A waveguide of width 3 with one bulge

x | 0 | 4 | 6 | 12 | 15 | 19 | 21
ceiling | 3 | 4 | 5 | 3 | 2 | 2 | 4
floor | 0 | −1 | −1 | 0 | 1 | 1 | 1

Two hard walls run straight between these heights, and level beyond them. Bound the eigenvalues λₙ of −∇² below the continuum.

Bounds are rounded outwards (lower ones down, upper ones up), and all levels with the potential V are rounded down. Gaps and percentages come from the printed numbers.

The continuum's edge is π²/9 = 1.096623. A cross-section of width w costs at least V = π²/w², so the lowest level of −f″ + Vf is a lower bound. Trial states f(x) times the local transverse ground state instead see W = V + (π²(a² + ab + b²)/3 + (a − b)²/4)/w², where a and b are the floor's and ceiling's slopes. So every level of −f″ + Wf is an upper bound (Born–Huang).

x | w | a, b | Ww²
0 to 4 | 3 to 5 | −1/4, 1/4 | 49π²/48 + 1/16 = 10.14
4 to 6 | 5 to 6 | 0, 1/2 | 13π²/12 + 1/16 = 10.75
6 to 12 | 6 to 3 | 1/6, −1/3 | 37π²/36 + 1/16 = 10.21
12 to 15 | 3 to 1 | 1/3, −1/3 | 28π²/27 + 1/9 = 10.35
15 to 19 | 1 | 0, 0 | π² = 9.870
19 to 21 | 1 to 3 | 0, 1 | 4π²/3 + 1/4 = 13.41

At the energy edge − κ², the solution that decays on the left starts with f′/f = κ. By Sturm, a level lies lower exactly if f has a node or ends with f′/f < −κ. In unit steps, integrate with each step's least V at κ = 0.83, and with its largest W at κ = 0.76. The integration carries unrounded values.

to x | w there | least V | f′/f | largest W | f′/f
1 | 7/2 | 0.806 | 0.682 | 1.126 | 0.775
2 | 4 | 0.617 | 0.536 | 0.828 | 0.619
3 | 9/2 | 0.487 | 0.403 | 0.634 | 0.457
4 | 5 | 0.395 | 0.278 | 0.501 | 0.300
5 | 11/2 | 0.326 | 0.151 | 0.430 | 0.159
6 | 6 | 0.274 | 0.009 | 0.356 | −0.012
7 | 11/2 | 0.274 | −0.129 | 0.337 | −0.208
8 | 5 | 0.326 | −0.245 | 0.408 | −0.411
9 | 9/2 | 0.395 | −0.343 | 0.504 | −0.727
10 | 4 | 0.487 | −0.398 | 0.638 | −2.043
11 | 7/2 | 0.617 | −0.323 | 0.833 | node
12 | 3 | 0.806 | 0.041 | 1.134 | –
13 | 7/3 | 1.097 | 0.586 | 1.900 | –
14 | 5/3 | 1.813 | 1.113 | 3.725 | –
15 | 1 | 3.553 | 1.750 | 10.346 | –
16 | 1 | 9.870 | 3.072 | 9.870 | –
17 | 1 | 9.870 | 3.076 | 9.870 | –
18 | 1 | 9.870 | 3.076 | 9.870 | –
19 | 1 | 9.870 | 3.076 | 9.870 | –
20 | 2 | 2.467 | 1.496 | 13.409 | –
21 | 3 | 1.097 | 0.926 | 3.352 | –

The first ends above −0.83 with no node, so no level is below 0.4077. The second has a node, so λ₁ ≤ 0.5191. These and finer steps give these levels, where with V only the first is a bound:

step | levels with V | with W
1 | 0.4117, 0.6777, 0.9402 | 0.5076, 0.8190, 1.09563
1/4 | 0.4354, 0.7181, 0.9906 | 0.4731, 0.7667, 1.0460
1/32 | 0.4432, 0.7309, 1.0063 | 0.4642, 0.7529, 1.0297

Cutting off a lead 1.5 widths down with a Robin wall of coefficient κ leaves a tail that costs at least its threshold minus κ². So λₙ is at least the smaller of that and the cut region's n-th level, which finite elements bound by Lehmann–Goerisch. The same functions, with tails that decay at the rate κ, give upper bounds. Binding is the edge minus the upper bound.

n | κ | lower | upper | binding/edge | gap/binding
1 | 0.7996 | 0.457071 | 0.457072 | 58.3% | 0.00016%
2 | 0.5915 | 0.746570 | 0.746571 | 31.9% | 0.00029%
3 | 0.275 | 1.02095 | 1.02096 | 6.90% | 0.013%

Neumann cuts at x = 0 and 21 leave level 4 at or above 1.313, so exactly three levels lie below the edge. Of the binding energies of the first three, in steps of 1/32, V gives 102%, 104% and 119%, and W gives 99%, 98% and 88%.